Exact dimer ground states of a spin-(2, 2, ½) chain with one dimer and a lone spin per cell

Each cell n ∈ ℤ has spins aₙ, bₙ and cₙ of lengths 2, 2 and ½ (ħ = 1), in that order. With Tₙ = aₙ + bₙ,

H = D + λV, D = Σₙ 0.5 Tₙ², V = Σₙ [bₙ·Tₙ₊₁ + cₙ·Tₙ₊₁ + cₙ·Tₙ].

Singlets on these dimers have energy 0. Bracket the range −λ₋ ≤ λ ≤ λ₊ in which no state is lower.

Bounds are rounded outwards (lower ones down, upper ones up), but values after ≈ are rounded to the nearest. Percentages come from the printed bounds.

If C is a spin, or a sum of spins, outside a dimer of total spin T, and has length at most ℓ, then −r T²/2 ≤ C·T ≤ ℓ T²/2, with r = 1 for ℓ = ½ and ℓ + 1 otherwise, the triplet being the worst case. H ≥ 0 as long as each dimer's term in D pays for its terms in λV.

For λ > 0, the terms of V, grouped by dimer, obey (bₙ₋₁ + cₙ₋₁ + cₙ)·Tₙ ≥ −4 Tₙ²/2, so λ₊ ≥ 1/4.

Any state with ⟨λV⟩ < 0 wins once |λ| > ⟨D⟩/|⟨V⟩|. Trial states that gained little or nothing are left out. As a product state that repeats every two cells, couple b₁ + c₁ (spin 5/2) with a₁ to total spin ½, pointing up, so that ⟨a₁·b₁⟩ = −28/5, ⟨a₁·c₁⟩ = −7/5, ⟨bᶻ₁⟩ = 14/15, ⟨cᶻ₁⟩ = 7/30 and ⟨aᶻ₁⟩ = −2/3; likewise b₂ + c₂ with a₂, pointing down. Per cell this has ⟨D⟩ = 2/5 and ⟨V⟩ = −32/45, so λ₊ ≤ 9/16 ≈ 0.5625. The best state of a finite run, with singlets and unpolarized lone spins elsewhere, gives λ₊ ≤ 1/2 on c₁…c₂ (total spin 0), 0.4249 on a₁…b₂ (½), 0.3283 on a₁…c₂ (0) and 0.3251 on c₁…c₃ (½). Matrix-product states of bond dimension χ give λ₊ ≤ 0.4755/1.5325 ≤ 0.3103 (χ = 16) and 0.5060/1.6477 ≤ 0.3071 (χ = 32). Sharing each term among its copies in a cluster, equally or optimally, gives these lower bounds on λ₊:

best cluster tried of each length | equal shares | optimized | short of 0.3071 by | time
b₁…c₂ | 0.2499 | 0.2499 | 19% | 0.03 s
b₁…a₃ | 0.2499 | 0.2499 | 19% | 0.07 s
b₁…b₃ | 0.209 | 0.283 | 7.8% | 3 s

So 0.283 ≤ λ₊ ≤ 0.3071. The lower bound comes from the row b₁…b₃, and the upper from the state with χ = 32, by separate certificates that are not printed.

For λ < 0, the terms of −V, grouped by dimer, obey −(bₙ₋₁ + cₙ₋₁ + cₙ)·Tₙ ≥ −3 Tₙ²/2, so λ₋ ≥ 1/3.

As a product state that repeats every cell, point a₁, b₁, c₁ up. Per cell this has ⟨D⟩ = 10 and ⟨V⟩ = 12, so λ₋ ≤ 5/6 ≈ 0.8333. Finite runs give λ₋ ≤ 0.5772 on a₁…b₂ (total spin 3/2), 0.4771 on a₁…c₂ (2) and 0.4611 on c₁…c₃ (5/2). Matrix-product states give λ₋ ≤ 0.7610/1.8312 ≤ 0.4156 (χ = 8), 0.7058/1.7278 ≤ 0.4085 (χ = 16) and 0.6798/1.6699 ≤ 0.4071 (χ = 32). Clusters give these lower bounds on λ₋:

best cluster tried of each length | equal shares | optimized | short of 0.4071 by | time
a₁…b₂ | 0.288 | 0.3689 | 9.4% | 0.04 s
c₁…b₃ | 0.308 | 0.3689 | 9.4% | 0.1 s
b₁…b₃ | 0.285 | 0.373 | 8.4% | 3 s

So 0.373 ≤ λ₋ ≤ 0.4071. The lower bound comes from the row b₁…b₃, and the upper from the state with χ = 32, by separate certificates that are not printed.